Bounds on BHeH⁶⁺ (line with spacings R and 3R/2, R = 1 bohr) carried over from other molecules

Two electrons move in the continuum around fixed nuclei: B, He and H lie on a line in that order, with spacings R and 3R/2, where R = 1. In atomic units Ĥ = h₁ + h₂ + 1/r₁₂, with h = −∇²/2 − 5/r_B − 2/r_He − 1/r_H. Energies omit the nuclear repulsion, 10/1 + 2/1.5 + 5/2.5 ≈ 13.333. The point group is C∞v, of whose rotations about the z axis only multiples of 45° are used to sort the states. How well do certified results for other charges and sizes bound the energy E of its lowest singlet and triplet, with no new integral?

Bounds are rounded outwards (lower ones down, upper ones up), with L/κ and its weighted sum rounded down and the cost of missing charge up. Percentages come from the printed numbers.

Let another molecule have the certified lower bound L, and fit on some of these centres when enlarged κ times. Scaling gives κT − ΣZ/r + 1/r₁₂ ≥ L/κ with its charges Z, where T is the kinetic energy. From a library of solved molecules of comparable charge and size, a linear program picks some, with weights w that use no more repulsion than Ĥ has (Σw ≤ 1), and leave a share t = 1 − Σwκ ≥ 0 of T. If charges totalling z are missing once w is rounded down, they and tT are bounded like a hydrogenic atom, which costs z²/t for singlets and 5z²/(8t) for triplets. Then E is at least Σ wL/κ less that cost. Each row names a molecule, its charges and the centres that it is put on, and κ is the first two centres' distance here over that in the molecule (rounded up if irrational). The linear program is run with molecules of up to two and then three centres, and a run is left out if it closes under a tenth of the remaining gap to the direct upper bound below.

singlets of diatomics | L | κ | Z at B | Z at He | Z at H | L/κ | w
BLi⁶⁺ (5, 3) on B, He | −28.180 | 1/1 = 1 | 5 | 3 | 0 | −28.180 | 2/3
BLi⁶⁺ (5, 3) on B, H | −24.434 | 2.5/2.5 = 1 | 5 | 0 | 3 | −24.434 | 1/3
weighted sum |  | 1 | 5 | 2 | 1 | −26.9314 | 1

No charge is missing, so E ≥ −26.9314. From above, the library's best singlet trial function for this shape, that of BH₂⁵⁺ (5, 1, 1) on B, He, H, with κ = 1, has T ≤ 21.993, 1/r₁₂ ≤ 2.811 and Σ1/r ≥ 9.363 at B, 2.028 at He and 0.804 at H, so E ≤ 21.993 + (2.811 − 5·9.363 − 2·2.028 − 0.804) ≤ −26.871.

triplets of diatomics | L | κ | Z at B | Z at He | Z at H | L/κ | w
BLi⁶⁺ (5, 3) on B, He | −23.838 | 1/1 = 1 | 5 | 3 | 0 | −23.838 | 2/3
BLi⁶⁺ (5, 3) on B, H | −19.815 | 2.5/2.5 = 1 | 5 | 0 | 3 | −19.815 | 1/3
weighted sum |  | 1 | 5 | 2 | 1 | −22.4970 | 1

No charge is missing, so E ≥ −22.4970.

triplets of up to three centres | L | κ | Z at B | Z at He | Z at H | L/κ | w
BeHe₂⁶⁺ (4, 2, 2) on B, He, H | −16.608 | 1/1 = 1 | 4 | 2 | 2 | −16.608 | 0.346
CH₂⁶⁺ (6, 1, 1) on B, He, H | −24.787 | 1/1 = 1 | 6 | 1 | 1 | −24.787 | 0.04
CHeH⁷⁺ (6, 2, 1) on B, He, H | −29.081 | 1/0.8 = 1.25 | 6 | 2 | 1 | −23.265 | 0.266
BHe⁵⁺ (5, 2) on B, He | −19.284 | 1/1.25 = 0.8 | 5 | 2 | 0 | −24.105 | 0.333
OB¹¹⁺ (8, 5) on B, He | −56.676 | 1/1 = 1 | 8 | 5 | 0 | −56.676 | 0.013
weighted sum |  | 0.9979 | 4.989 | 1.995 | 0.998 | −21.6901 | 0.998

With z = 0.011 + 0.005 + 0.002 and t = 0.0021, E ≥ −21.6901 − 0.0965 = −21.7866. From above, the library's best triplet trial function for this shape, that of CHeH⁷⁺ (6, 2, 1) on B, He, H, with κ = 1.25, has T ≤ 23.348, 1/r₁₂ ≤ 1.259 and Σ1/r ≥ 7.445 at B, 3.870 at He and 1.275 at H, so E ≤ 23.348/1.25² + (1.259 − 5·7.445 − 2·3.870 − 1.275)/1.25 ≤ −21.042.

Solving this system directly shows the losses. In brackets is each bound's distance from the direct upper bound, relative to the ionization energy (the ion's ground energy, from a separate trial function, less this level's upper bound: −14.921 + 26.892 = 11.971 for ¹Σ⁺, −14.921 + 21.117 = 6.196 for ³Σ⁺):

spin | direct enclosure | direct, without electron repulsion | carried lower bounds | carried upper bound
singlet | [−26.8920605, −26.8920234] | −29.848 (25%) | −26.9314 (0.33%) | −26.871 (0.18%)
triplet | [−21.117879, −21.117746] | −22.175 (17%) | −22.4970 (22%), −21.7866 (11%) | −21.042 (1.2%)

The carried bounds alone put the triplet at least 5.0844 above the singlet.